How a Zeeman field on H polarizes the rest of hypofluorous acid

Hypofluorous acid, HOF, lies in the yz plane, with z pointing from O to F and H on the +y side. It has O–H = 0.97 Å, O–F = 1.42 Å and ∠HOF = 98°. Ĥ is the Coulomb Hamiltonian of 14 electrons (4 more are frozen) in 9 orbitals: 3a′² 4a′² 5a′² 1a″² 6a′² 7a′² 2a″² of Hartree–Fock (RHF) in cc-pVDZ, and the 2 virtual combinations closest to the STO-3G space. Its rounded integrals define a finite-basis problem, not the continuum one. Energies are in Eh, with totals counted from E(RHF) = −174.746 Eh. The Fock levels are 3a′ −1.648 (75% on F), 4a′ −1.311 (62% on O), 5a′ −0.772 (49% on O), 1a″ −0.717 (72% on F), 6a′ −0.679 (66% on F), 7a′ −0.599 (53% on F), 2a″ −0.536 (72% on O), 8a′ 0.269 (58% on O) and 9a′ 0.494 (64% on H). Percentages are uncertified weights of orbitals on atoms and, below, of vectors in excitations i → a of the RHF determinant (only the largest are listed).

ψ is the lowest of 302 ¹A′ states (in Cs), with energy E₀. Let O_b be the valence spin S_z on atom b, in Löwdin-orthogonalized projections of the valence STO-3G functions. Adding −εO_a to Ĥ, where a is H, changes ⟨O_b⟩ by εR_b to first order. Bound R_b, first when b is F. Bounds are rounded outwards. Widths are taken from the printed bounds; other table entries, intermediate steps and diagnostics use unrounded values.

As an exception, the self-response's ratio to the uncoupled one comes from the printed numbers. Its range is rounded outwards.

R_b = 2⟨f|K⁻¹|g⟩, where K = Ĥ − E₀, and f and g are O_aψ and O_bψ, both triplets. An untimed diagonalization, then verified, supplies ψ and the gap in K ⪰ Δ for each symmetry in which f has a part:
symmetry | states | lowest state | Δ | f consists of | ‖f‖ | ‖g‖ | ⟨f, g⟩
³A′ | 322 | 89% 7a′ → 8a′ | 0.263 | 37% 5a′ → 9a′ and 31% 4a′ → 9a′ | 0.3712 | 0.4095 | 0.0033

For any x and y, with residuals r = f − Kx and s = g − Ky, J = ⟨f, y⟩ + ⟨x, s⟩ is off by ⟨r|K⁻¹|s⟩. As ‖2K⁻¹ − 1/Δ‖ ≤ 1/Δ, R_b lies in 2J + (⟨r, s⟩ ± ‖r‖‖s‖)/Δ (Barnsley–Robinson). With x = y = 0 this is (0.003269 ± 0.3712×0.4095)/0.263 ≈ [−0.57, 0.60]. Taking x = f/ω, with f's mean excitation energy ω = 0.779, and y likewise, gives 0.0244 + (−0.002183 ± 0.1529×0.2815)/0.263 ≈ [−0.15, 0.18]. Later rows make J stationary in larger spaces: the span of O_cψ over all atoms c, or excitations of the determinant. Widths are relative to the uncertified R_b = 0.0282.
x and y | dimension | ms | 2J | centre shift | ± | R_b | relative width | R_a
x = y = 0 | 0 | 0.6 | 0 | 0.012 | 0.578 | [−0.57, 0.60] | 4150% | [0.00, 1.05]
x ∝ f, y ∝ g | 1 | 0.6 | 0.024 | −0.008 | 0.164 | [−0.15, 0.18] | 1170% | [0.35, 0.54]
span of all O_cψ | 2 | 1 | 0.024 | 0.0004 | 0.163 | [−0.14, 0.19] | 1170% | [0.35, 0.54]
singles | 10 | 2 | 0.02 | 0.03 | 0.238 | [−0.19, 0.29] | 1700% | [0.34, 0.72]
up to doubles | 72 | 2 | 0.02 | 0.031 | 0.214 | [−0.17, 0.27] | 1560% | [0.35, 0.71]
up to triples | 222 | 4 | 0.02819 | 0.0002 | 0.0008 | [0.0275, 0.0292] | 6.0% | [0.40087, 0.40146]

For all atoms, beside the uncertified sum over uncoupled RHF orbitals:
b | bonds from H | ⟨f, g⟩ | uncoupled | x ∝ f, y ∝ g | span of all O_cψ | up to triples | first of all the trial spaces to fix the sign
H | 0 | 0.1378 | 0.160 | [0.35, 0.54] | [0.35, 0.54] | [0.40087, 0.40146] | x ∝ f, y ∝ g
O | 1 | −0.1411 | −0.158 | [−0.69, −0.29] | [−0.66, −0.28] | [−0.4305, −0.4286] | x ∝ f, y ∝ g
F | 2 | 0.0033 | −0.002 | [−0.15, 0.18] | [−0.14, 0.19] | [0.0275, 0.0292] | up to triples

The signs provably alternate with the number of bonds. The uncoupled estimate has the wrong sign at F. By the best bounds on R_a, the self-response is 2.50 to 2.51 times the uncoupled one.